Free energy of the Blume–Capel model on a two-dimensional net with coordination 2 and 5

The infinite net has sites A, B and C in each cell (x,y). The bonds are A–A(1,0), A–B, A–B(1,0), A–C(0,−1), B–B(1,0), B–C and their translates, where a bare letter means cell 0. Each site has a spin σ = +1, 0 or −1. The Boltzmann weight has a factor (3/2)^(σᵢσⱼ) for each bond and (1/2)^(σᵢ²) for each site. Z sums these weights on a box of N sites with free boundaries. Bound p = lim (ln Z)/N, which is −βf per site.

Bounds are rounded outwards (lower ones down, upper ones up). Gaps and percentages come from the printed numbers.

Give the states +, 0, − independent probabilities (1/4, 1/2, 1/4) on every site. By Gibbs–Bogoliubov, p is at least any state's entropy plus its mean log weight, here 1.0397 + (1/2) ln(1/2), so p ≥ 0.6931.

Order the sites by y, then x, then letter, and write the weight as a product of one factor W per site, which depends on that site and on a few earlier ones, its shield. Summing over the last site turns its W into a number R(shield), and so on backwards, so each site multiplies Z by between min R and max R. Moving a positive factor from some sites in one W to their translates in another leaves p unchanged, and can make R more even. Each site is numbered 0, and its shield 1, 2, … is the first k of its list, but always includes those before the semicolon, with which it interacts.
A: A(−1,0), C(0,−1); C(1,−1), B(−1,0), C(2,−1), C(3,−1), C(4,−1), C(−1,0)
B: A, B(−1,0), A(−1,0); C(1,−1), C(2,−1), C(−1,0), C(3,−1), C(−2,0)
C: B; C(−1,0), C(−2,0), C(−3,0), A, C(−4,0), C(1,−1), C(−5,0)
Shield states are listed up to reversing all spins.

With nothing moved, only the sites that interact with site 0 matter.
A: W = (3/2)^(σ₀σ₁ + σ₀σ₂) · (1/2)^(σ₀²), so R(++) = 9/8 + 1 + 2/9 = 169/72, R(+0) = R(0+) = 3/4 + 1 + 1/3 = 25/12, R(+−) = R(00) = 2×1/2 + 1 = 2.
B: W = (3/2)^(σ₀σ₁ + σ₀σ₂ + σ₀σ₃) · (1/2)^(σ₀²), so R(+++) = 27/16 + 1 + 4/27 = 1225/432, R(++0) = R(+0+) = R(0++) = 9/8 + 1 + 2/9 = 169/72, R(+0−) = R(+−0) = R(0+−) = R(000) = 2×1/2 + 1 = 2, and otherwise R = 25/12.
C: W = (3/2)^(σ₀σ₁) · (1/2)^(σ₀²), so R(+) = 3/4 + 1 + 1/3 = 25/12, R(0) = 2×1/2 + 1 = 2.
Hence 2 × 2 × 2 ≤ e^(3p) ≤ 169/72 × 1225/432 × 25/12, and 0.693 ≤ p ≤ 0.877.

At k = 1, move factors from 3 of B to 0 of A; 1 of C to 0 of B; 1,3 of B to 0,1 of A and 2,3 of B to 0,1 of B.
A: W = (3/2)^(σ₀σ₁ + σ₀σ₂) · (1/2)^(σ₀²) · (20/19)^(σ₀²) · (11/10)^(σ₀σ₁), so R(++) = 1.3026 + 1 + 0.2127 ≈ 2.515, R(+0) = 0.868 + 1 + 0.319 = 2.187, R(+−) = 0.579 + 1 + 0.478 = 2.057, R(0+) = 0.789 + 1 + 0.351 = 2.140, R(00) = 2×0.5263 + 1 ≈ 2.053.
B: W = (3/2)^(σ₀σ₁ + σ₀σ₂ + σ₀σ₃) · (1/2)^(σ₀²) · (19/20)^(σ₃²) · (21/20)^(σ₀²) · (10/11)^(σ₁σ₃) · (13/12)^(σ₀σ₁ − σ₂σ₃), so R(+++) = 2.442, R(++0) = 1.280 + 1 + 0.215 = 2.495, R(++−) = 2.464, R(+0+) = 2.155, R(+00) = 2.176, R(+0−) = 2.146, R(+−+) = 2.036, R(+−0) = 2.053, R(+−−) = 2.032, R(0++) = 2.117, R(0+0) = 2.138, R(0+−) = 2.110, R(00+) = 0.748 + 0.950 + 0.333 = 2.031, R(000) = 2.050.
C: W = (3/2)^(σ₀σ₁) · (1/2)^(σ₀²) · (20/21)^(σ₁²), so R(+) = 5/7 + 20/21 + 20/63 = 125/63, R(0) = 2×1/2 + 1 = 2.
Hence, rounding outwards, 2.052 × 2.030 × 125/63 ≤ e^(3p) ≤ 2.516 × 2.496 × 2, and 0.704 ≤ p ≤ 0.844.

At k = 3, move factors from 1 of A to 0 of A; 2 of A to 0 of C; 3 of B to 0 of A; 1 of C to 0 of B; 1,2 of A to 0,3 of A; 1,3 of B to 0,1 of A and 2,3 of B to 0,1 of B.
A: W = (3/2)^(σ₀σ₁ + σ₀σ₂) · (1/2)^(σ₀²) · (16/15)^(σ₀² − σ₁²) · (21/22)^(−σ₀² + σ₂²) · (12/11)^(σ₀σ₃ − σ₁σ₂) · (11/10)^(σ₀σ₁), so R(+++) = 1.238 + 0.820 + 0.170 = 2.228, R(++0) = 2.140, R(++−) = 1.040 + 0.820 + 0.202 = 2.062, R(+0+) = 2.171, R(+00) = 2.119, R(+0−) = 2.076, R(+−+) = 2.085, R(+−0) = 2.072, R(+−−) = 2.067, R(0++) = 2.153, R(0+0) = 2.110, R(0+−) = 2.076, R(00+) = 2.122, R(000) = 2.117.
B: W = (3/2)^(σ₀σ₁ + σ₀σ₂ + σ₀σ₃) · (1/2)^(σ₀²) · (21/22)^(−σ₀² + σ₃²) · (10/11)^(σ₁σ₃) · (13/12)^(σ₀σ₁ − σ₂σ₃), so R(+++) = 2.450, R(++0) = 1.277 + 1 + 0.215 = 2.492, R(++−) = 2.472, R(+0+) = 2.162, R(+00) = 2.174, R(+0−) = 2.154, R(+−+) = 2.043, R(+−0) = 2.051, R(+−−) = 2.039, R(0++) = 2.125, R(0+0) = 2.135, R(0+−) = 2.117, R(00+) = 0.750 + 0.955 + 0.333 = 2.038, R(000) = 2.048.
C: W = (3/2)^(σ₀σ₁) · (1/2)^(σ₀²) · (22/21)^(σ₀² − σ₁²), so R(0++) = R(0+0) = R(0+−) = R(00+) = R(000) = 2×11/21 + 1 = 43/21, and otherwise R = 269/132.
Hence, rounding outwards, 2.062 × 2.037 × 269/132 ≤ e^(3p) ≤ 2.228 × 2.492 × 43/21, and 0.715 ≤ p ≤ 0.811.

Next, arbitrary moved factors are optimized for each side separately, the lower one by a local search. The upper bound is then the Markov entropy decomposition, which replaces the entropy per site by that of a site given its shield. Gaps are relative to Δ = p − 0.6365, the gain over uniformly random states, which is 0.110 at the midpoint of the best bounds.
k | shield states | p ≥ | p ≤ | gap/Δ | time
1 | 21 | 0.709 | 0.781 | 65% | 0.2 s
2 | 24 | 0.709 | 0.781 | 65% | 0.2 s
3 | 42 | 0.724 | 0.768 | 40% | 0.2 s
4 | 123 | 0.739 | 0.754 | 14% | 0.3 s
5 | 366 | 0.7434 | 0.7492 | 5.3% | 0.4 s
6 | 1,095 | 0.7447 | 0.7477 | 2.7% | 1 s
7 | 3,282 | 0.7453 | 0.7471 | 1.6% | 6 s
8 | 9,843 | 0.7456 | 0.7468 | 1.1% | 63 s

Adding B(−1,0) for A, C(1,−1) for B and C(−3,0) for C at k = 4 divides the gap by 2.9, while adding C(−1,0) for C at k = 2 doesn't change it to the digits shown. The Bethe approximation, 0.7375, lies 7.4% of Δ below the best lower bound. At k = 5, the upper bound is 0.877 with nothing moved, 0.7984 with one-site factors, 0.7503 with pairs, 0.7493 with triples and 0.7492 with four-site factors, as with all factors.

The local distribution that attains the k = 8 upper bound has, uncertified, ⟨σᵢσⱼ⟩ = 0.162 and ⟨σᵢ²⟩ = 0.559, against 0 and 0.500 in the product state. With the weight (1/2)^(σᵢ²) changed to w^(σᵢ²), w = 5/11 gives p ≤ 0.6948 and w = 11/20 gives p ≤ 0.8013. As p is convex in ln w, with slope ⟨σᵢ²⟩, chords to p ≥ 0.7456 prove 0.532 ≤ ⟨σᵢ²⟩ ≤ 0.585, averaged over sites.